Rabi model with a Kerr term: second level of a sector

A doublet (σz = ±1, σ₊ = σ₋† = |↑⟩⟨↓|) couples to an untruncated oscillator a. In units of a's quantum,
H = a†a + 1.5σz + 0.2a†²a² + 1.5(a + a†)(σ₊ + σ₋).
Enclose the second-lowest eigenvalue E among the states that H connects to |0,↓⟩ (no quanta).

Bounds, which may include a small safety margin, are rounded outwards (lower ones down, upper ones up). Gaps come from the printed numbers.

aσ₊ annihilates |0,↓⟩, and a†σ₊ and a†σ₋ alternately generate |0,↓⟩, |1,↑⟩, |2,↓⟩, |3,↑⟩, |4,↓⟩, …. In this chain d(n) = ⟨n|H|n⟩ and β(n) = ⟨n−1|H|n⟩², counting sites from 0.
|2j,↓⟩: d(2j) = 2j − 1.5 + 0.2(2j)(2j−1) = 0.8j² + 1.6j − 1.5, β(2j) = 2.25(2j).
|2j+1,↑⟩: d(2j+1) = (2j+1) + 1.5 + 0.2(2j+1)(2j) = 0.8j² + 2.4j + 2.5, β(2j+1) = 2.25(2j+1).
Thus d = −1.5, 2.5, 0.9, 5.7, 4.9, 10.5, 10.5, 16.9, … and β = 0, 2.25, 4.5, 6.75, 9, 11.25, 13.5, 15.75, ….

For any weight q > 0, a link can lower the energy by at most qψ(n)² + (β/q)ψ(n−1)², by a completed square. So H ≥ diag R, with R(n) = d(n) − q(n) − β(n+1)/q(n+1) and q(0) = 0. For the tail, q(2j) = 2j and q(2j+1) = 1.5(2j+1) give
R(2j) = 0.8j² + 1.6j − 1.5 − 2j − 1.5 = 0.8j² − 0.4j − 3,
R(2j+1) = 0.8j² + 2.4j + 2.5 − 1.5(2j+1) − 2.25 = 0.8j² − 0.6j − 1.25.
Beyond site 7, R(n) ≥ R(8) = 8.2 ≥ x = −1.03, so there the pivots of H − x, eliminated inwards by p(n) = d(n) − x − β(n+1)/p(n+1), are at least q(n). From q(8) = 8, rounding down:
p(7): 17.93 − 18/8 → 15.68
p(6): 11.53 − 15.75/15.68 → 10.525
p(5): 11.53 − 13.5/10.525 → 10.247
p(4): 5.93 − 11.25/10.247 → 4.832
p(3): 6.73 − 9/4.832 → 4.867
p(2): 1.93 − 6.75/4.867 → 0.543
p(1): 3.53 − 4.5/0.543 → −4.758
p(0): −0.47 + 2.25/4.758 → 0.002
With one negative pivot, Sylvester's law of inertia allows at most one level below x, so E ≥ −1.03.

Cutting the chain after site 7 can only raise each level (Ritz). At x = −1.028, rounding up:
p(7): 17.928 → 17.928
p(6): 11.528 − 15.75/17.928 → 10.65
p(5): 11.528 − 13.5/10.65 → 10.261
p(4): 5.928 − 11.25/10.261 → 4.832
p(3): 6.728 − 9/4.832 → 4.866
p(2): 1.928 − 6.75/4.866 → 0.541
p(1): 3.528 − 4.5/0.541 → −4.789
p(0): −0.472 + 2.25/4.789 → −0.002
Two are negative, so E < −1.028.

Likewise, with more digits and enough sites to converge, for levels 1 to 3:
level | uncoupled | lower | upper
1 | −1.5 | −2.3154 | −2.3153
2 | 0.9 | −1.0290 | −1.0289
3 | 2.5 | 1.7225 | 1.7226
Levels 1 and 2 stay at least 1.28 apart.

Levels 1 to 3 have the mean spacing D ≈ 2.02. Each row is a separate certificate, whose pivots keep more digits than the worked ones.
last site kept | lower (pivots) | upper (chain cut there) | gap/D | time
1 | −2.60 (tail) | 3.01 | 2.8 | 3 ms
2 | −1.10 | −0.14 | 0.48 | 3 ms
4 | −1.052 | −0.983 | 0.034 | 4 ms
6 | −1.02933 | −1.02836 | 4.8e-4 | 4 ms
8 | −1.0289219 | −1.0289188 | 1.5e-6 | 4 ms
10 | −1.0289204053 | −1.0289204021 | 1.6e-9 | 4 ms
(tail): set by the least R further out.

The uncertified eigenvector's largest weights are 47% on |2,↓⟩, 31% on |0,↓⟩ and 13% on |3,↑⟩, with ⟨a†a⟩ ≈ 1.61 and ⟨σz⟩ ≈ −0.661.